Completing the square for a hindered plane rotor

(a) A plane rotor has H = −d²/dθ² + V with V = cos θ + cos 3θ, on 2π-periodic functions and in units of its rotational constant. E₀ is its lowest energy among states odd in θ. Bound E₀ from below by factorizing H, and from above by a trial state.
(b) As in (a), with V = cos θ + 4 cos 3θ.

Bounds are rounded outwards (lower ones down, upper ones up). Gaps, and the percentages by which bounds miss, come from the rounded numbers as printed.

(a) Writing ψ = f(θ) sin θ turns H into −∇² + V on f, where ∇²f = f″ + 2f′ cot θ, with weight sin²θ, and V gains the constant 1. With c = cos θ ∈ [−1, 1] and the constant 1 included, V = 4c³ − 2c + 1.

For real W(θ), integrating ‖f′ + Wf‖² by parts gives H = A†A + U, with A = d/dθ + W and U = V + div W − W², where div W = W′ + 2W cot θ. As A†A ≥ 0, E₀ ≥ inf U, and a number lies under U if the difference can be written with no negative term.

With W = ac² sin θ, U = a²c⁶ − a²c⁴ + (5a + 4)c³ − (2a + 2)c + 1, and inf U is largest near a = −0.638. For W = −(2c²/3) sin θ,
  div W = 4c/3 − 10c³/3 and W² = 4c⁴/9 − 4c⁶/9
  U = 4c⁶/9 − 4c⁴/9 + 2c³/3 − 2c/3 + 1
  U − 1529/2187 = 4c⁶/9 − 4c⁴/9 + 2c³/3 − 2c/3 + 658/2187 = (c − 2/3)²[(c + 1)[(c + 1)[(4/9)(c − 1/3)² + 20/81] + 74/243] + 43/1458] + (17/162)(c − 4/9)² ≥ 0
so E₀ ≥ 1529/2187 > 0.699.

With W = (bc² + a) sin θ, U = b²c⁶ + (2ab − b²)c⁴ + (5b + 4)c³ + (a² − 2ab)c² + (3a − 2b − 2)c + 1 − a², and inf U is largest near a = 0.132 and b = −0.797. For W = (2/15 − 4c²/5) sin θ,
  div W = 2c − 4c³ and W² = −16c⁶/25 + 64c⁴/75 − 52c²/225 + 4/225
  U = 16c⁶/25 − 64c⁴/75 + 52c²/225 + 221/225
  U − 689/729 = 16c⁶/25 − 64c⁴/75 + 52c²/225 + 676/18225 = (c² − 13/18)²(16c²/25 + 16/225) ≥ 0
so E₀ ≥ 689/729 > 0.945.

Upper bound. The mean energy of any trial state is at least E₀. Take f = 1 + c/10, so that f′ = −(1/10) sin θ. Averaging over the normalized measure, ⟨cⁿ⁺²⟩/⟨cⁿ⟩ = (n + 1)/(n + 4) and odd moments vanish, so ⟨c²⟩ = 1/4 and ⟨c⁴⟩ = 1/8. Then
  norm = ⟨c²/100 + c/5 + 1⟩ = 1/400 + 1 = 401/400
  kinetic = ⟨−c²/100 + 1/100⟩ = −1/400 + 1/100 = 3/400
  potential = ⟨c⁵/25 + 4c⁴/5 + 199c³/50 − 39c²/100 − 9c/5 + 1⟩ = 1/10 − 39/400 + 1 = 401/400
and E₀ ≤ (3/400 + 401/400)/(401/400) = 404/401 < 1.008.

So 0.945 ≤ E₀ ≤ 1.008, a gap of 2.1% of the height above the bottom of the well (2.98). Numerically (uncertified) E₀ ≈ 0.9833. On the same scale the lower bounds 0.699 and 0.945 miss it by 9.5% and 1.3%, and the upper by 0.83%. In the numerical state, and for the last W, ⟨A†A⟩ makes up under 1% of E₀ − 689/729 and ⟨U − 689/729⟩ the rest.

(b) With c = cos θ ∈ [−1, 1] and the constant 1 included, V = 16c³ − 11c + 1.

With W = ac² sin θ, U = a²c⁶ − a²c⁴ + (5a + 16)c³ − (2a + 11)c + 1, and inf U is largest near a = −1.39. For W = −2c² sin θ,
  div W = 4c − 10c³ and W² = 4c⁴ − 4c⁶
  U = 4c⁶ − 4c⁴ + 6c³ − 7c + 1
  U + 8/3 = 4c⁶ − 4c⁴ + 6c³ − 7c + 11/3 = (c − 2/3)²[4c²(c + 2/3)² + (c + 1)(158/27 − 4c/9) + 62/81] + (529/729 − 47c/81) ≥ 0
so E₀ ≥ −8/3 > −2.67.

With W = (bc² + a) sin θ, U = b²c⁶ + (2ab − b²)c⁴ + (5b + 16)c³ + (a² − 2ab)c² + (3a − 2b − 11)c + 1 − a², and inf U is largest near a = 0.971 and b = −2.79. For W = (11/12 − 8c²/3) sin θ,
  div W = 97c/12 − 40c³/3 and W² = −64c⁶/9 + 12c⁴ − 275c²/48 + 121/144
  U = 64c⁶/9 − 12c⁴ + 8c³/3 + 275c²/48 − 35c/12 + 23/144
  U + 9/40 = (c − 3/4)²[(64/9)(c² + 3c/4 − 3/10)² + (1/6)(c − 2/5)² + c²/10] + (1/16)(c − 1/3)² + 1/360 ≥ 0
so E₀ ≥ −9/40 > −0.23.

Upper bound. Take f = 1 + c, so that f′ = −sin θ. Averaging over the normalized measure, ⟨cⁿ⁺²⟩/⟨cⁿ⟩ = (n + 1)/(n + 4) and odd moments vanish, so ⟨c²⟩ = 1/4 and ⟨c⁴⟩ = 1/8. Then
  norm = ⟨c² + 2c + 1⟩ = 1/4 + 1 = 5/4
  kinetic = ⟨−c² + 1⟩ = −1/4 + 1 = 3/4
  potential = ⟨16c⁵ + 32c⁴ + 5c³ − 21c² − 9c + 1⟩ = 4 − 21/4 + 1 = −1/4
and E₀ ≤ (3/4 − 1/4)/(5/4) = 2/5 = 0.4.

So −0.23 ≤ E₀ ≤ 0.40, a gap of 12% of the height above the bottom of the well (5.14). Numerically (uncertified) E₀ ≈ 0.140. On the same scale the lower bounds −2.67 and −0.23 miss it by 55% and 7.2%, and the upper by 5.1%. In the numerical state, and for the last W, ⟨A†A⟩ makes up 22% of E₀ + 9/40 and ⟨U + 9/40⟩ the other 78%.